A particle in a polyomino of 17 squares

· · A · · ·
· B C D E F
G H I J · ·
· K L M · ·
N O · · · ·
P Q · · · ·

A to Q are unit squares. Bound the lowest eigenvalue λ of the continuum −∇² in the lettered region, with ψ = 0 on its walls. Then bound the probabilities of some well-occupied squares.

Bounds, including those on probabilities, are rounded outwards (lower ones down, upper ones up). Gaps and the probabilities' ranges come from the printed bounds.

Enlarging the region lowers λ, so the enclosing 6×6 box gives λ ≥ π²(1/36 + 1/36) ≥ 0.5483. Rounding it into a disc of the same area 17 also lowers it (Faber–Krahn), so λ ≥ 2.4048²π/17 ≥ 1.068. Along a wall-to-wall chord of length ℓ, the kinetic energy is at least π²/ℓ² per unit probability. Summed over the axis-parallel chords through a point, 1/ℓ² is 1/25 + 1/25 = 2/25 in B; 1/25 + 1/16 = 41/400 in C and H; 1/16 + 1/16 = 1/8 in I; 1/25 + 1/9 = 34/225 in D and K; 1/16 + 1/9 = 25/144 in J and L; 1/9 + 1/9 = 2/9 in M; and no less in A, E, F, G, N, O, P and Q. So λ ≥ 2π²/25 ≥ 0.7895.

The inscribed 3×3 rectangle BCDHIJKLM gives λ ≤ 2π²/9 ≤ 2.194. A better trial state mixes the normalized ground states of four rectangles, each extended by zero: u₁ on BCDHIJKLM (3×3, level 2.194), u₂ on BCDEF (5×1, level 10.27), u₃ on ACIL (1×4, level 10.49) and u₄ on GHIJ (4×1, level 10.49). Where they overlap, (∫uᵢuⱼ, ∫∇uᵢ·∇uⱼ) is (0.262, 0.392) for u₁u₂; (0.638, 1.10) for u₁u₃ and u₁u₄; (0.264, 0.268) for u₂u₃; (0.335, 0.415) for u₃u₄. These are rounded to the safe side, and ψ = 50u₁ + u₂ + 2u₃ + 2u₄ has ∫ψ² ≥ 2794.136 and ∫|∇ψ|² ≤ 6062.782, so λ ≤ 2.170.

Hersch's method gives each shared edge its own number p, and adds p∫ψ² over that edge to the energy on one side and −p∫ψ² on the other, which changes nothing in total. Each square then separates into intervals with these Robin coefficients at their ends (∞ at walls), and λ is at least the lowest square's level. The table gives each interval's two coefficients and its ground state, with rounded constants and coordinates measured within the square, and adds up the exact levels, each rounded down.

square | x ends: ground state | y ends: ground state | level ≥
A | (∞, ∞): sin(πx) | (−2.84, ∞): sinh(2.82(1−y)) | 9.869 − 7.952 = 1.917
B | (∞, −0.66): sin(0.976x) | (−0.66, ∞): sin(0.976(1−y)) | 0.953 + 0.953 = 1.906
C | (0.66, 0.79): cos(1.13x − 0.53) | (−0.45, 2.84): sin(0.779(1−y) + 0.27) | 1.287 + 0.607 = 1.894
D | (−0.79, 2.82): sinh(0.344(1−x) + 0.12) | (−0.22, ∞): sin(1.42(1−y)) | −0.119 + 2.007 = 1.888
E | (−2.82, 2.84): sinh(2.82(1−x) + 2.8) | (∞, ∞): sin(πy) | −7.952 + 9.869 = 1.917
F | (−2.84, ∞): sinh(2.82(1−x)) | (∞, ∞): sin(πy) | −7.952 + 9.869 = 1.917
G | (∞, −2.84): sinh(2.82x) | (∞, ∞): sin(πy) | −7.952 + 9.869 = 1.917
H | (2.84, −0.44): sin(0.792x + 0.27) | (0.76, 0.66): cos(1.12y − 0.59) | 0.626 + 1.265 = 1.891
I | (0.44, 0.6): cos(0.975x − 0.42) | (0.57, 0.45): cos(0.968y − 0.53) | 0.951 + 0.936 = 1.887
J | (−0.6, ∞): sin(1.05(1−x)) | (0.66, 0.22): cos(0.885y − 0.64) | 1.108 + 0.782 = 1.890
K | (∞, −0.15): sin(1.47x) | (1.73, −0.76): sinh(0.512y + 0.30) | 2.158 − 0.262 = 1.896
L | (0.15, 0.66): cos(0.842x − 0.18) | (∞, −0.57): sin(1.09y) | 0.708 + 1.184 = 1.892
M | (−0.66, ∞): sin(0.976(1−x)) | (∞, −0.66): sin(0.976y) | 0.953 + 0.953 = 1.906
N | (∞, −1.77): sinh(1.64x) | (1.4, ∞): sin(2.15(1−y)) | −2.697 + 4.615 = 1.918
O | (1.77, ∞): sin(2.24(1−x)) | (0.9, −1.73): cosh(1.76y + 0.56) | 5.015 − 3.110 = 1.905
P | (∞, 0.39): sin(1.79x) | (∞, −1.4): sinh(1.14y) | 3.189 − 1.301 = 1.888
Q | (−0.39, ∞): sin(1.27(1−x)) | (∞, −0.9): sin(0.542y) | 1.622 + 0.294 = 1.916

Hence λ ≥ 1.887, set by I. Subdividing tightens this. Each row below uses the optimal p on its grid for the lower bound, and Rayleigh–Ritz with piecewise biquadratic functions for the upper one. Graded parts grow as 1:3:5:… from both ends.

parts per side | numbers p | functions | lower | upper | gap/upper | time
1 | 21 | 43 | 1.892 | 2.018 | 6.2% | 8 ms
2 equal | 110 | 221 | 1.925 | 2.002 | 3.8% | 30 ms
4 equal | 492 | 985 | 1.957 | 1.995 | 1.9% | 60 ms
8 equal | 2072 | 4145 | 1.975 | 1.992 | 0.85% | 0.2 s
8 graded | 2072 | 4145 | 1.9828 | 1.9906 | 0.39% | 0.2 s
16 graded | 8496 | 16993 | 1.9879 | 1.9903 | 0.12% | 1.0 s

The certificate's 1.887 closes 89% of the gap between Faber–Krahn's 1.068 and the upper bound 1.9903.

Add a potential ±v where the ground state has probability P. As a trial state it gives λ(±v) ≤ λ ± vP, so with λ ≤ 1.9903, Hersch's lower bounds on λ(+v) and λ(−v) confine P.

place | v | λ(+v) ≥ | λ(−v) ≥ | proved range of P | best trial state
I | 0.5 | 2.1509 | 1.8129 | 32.1% to 35.5% | 33.9%
H | 0.5 | 2.0527 | 1.9111 | 12.4% to 15.9% | 14.1%
C | 0.5 | 2.0525 | 1.9113 | 12.4% to 15.8% | 14.0%
L | 0.5 | 2.0357 | 1.9312 | 9.0% to 11.9% | 10.4%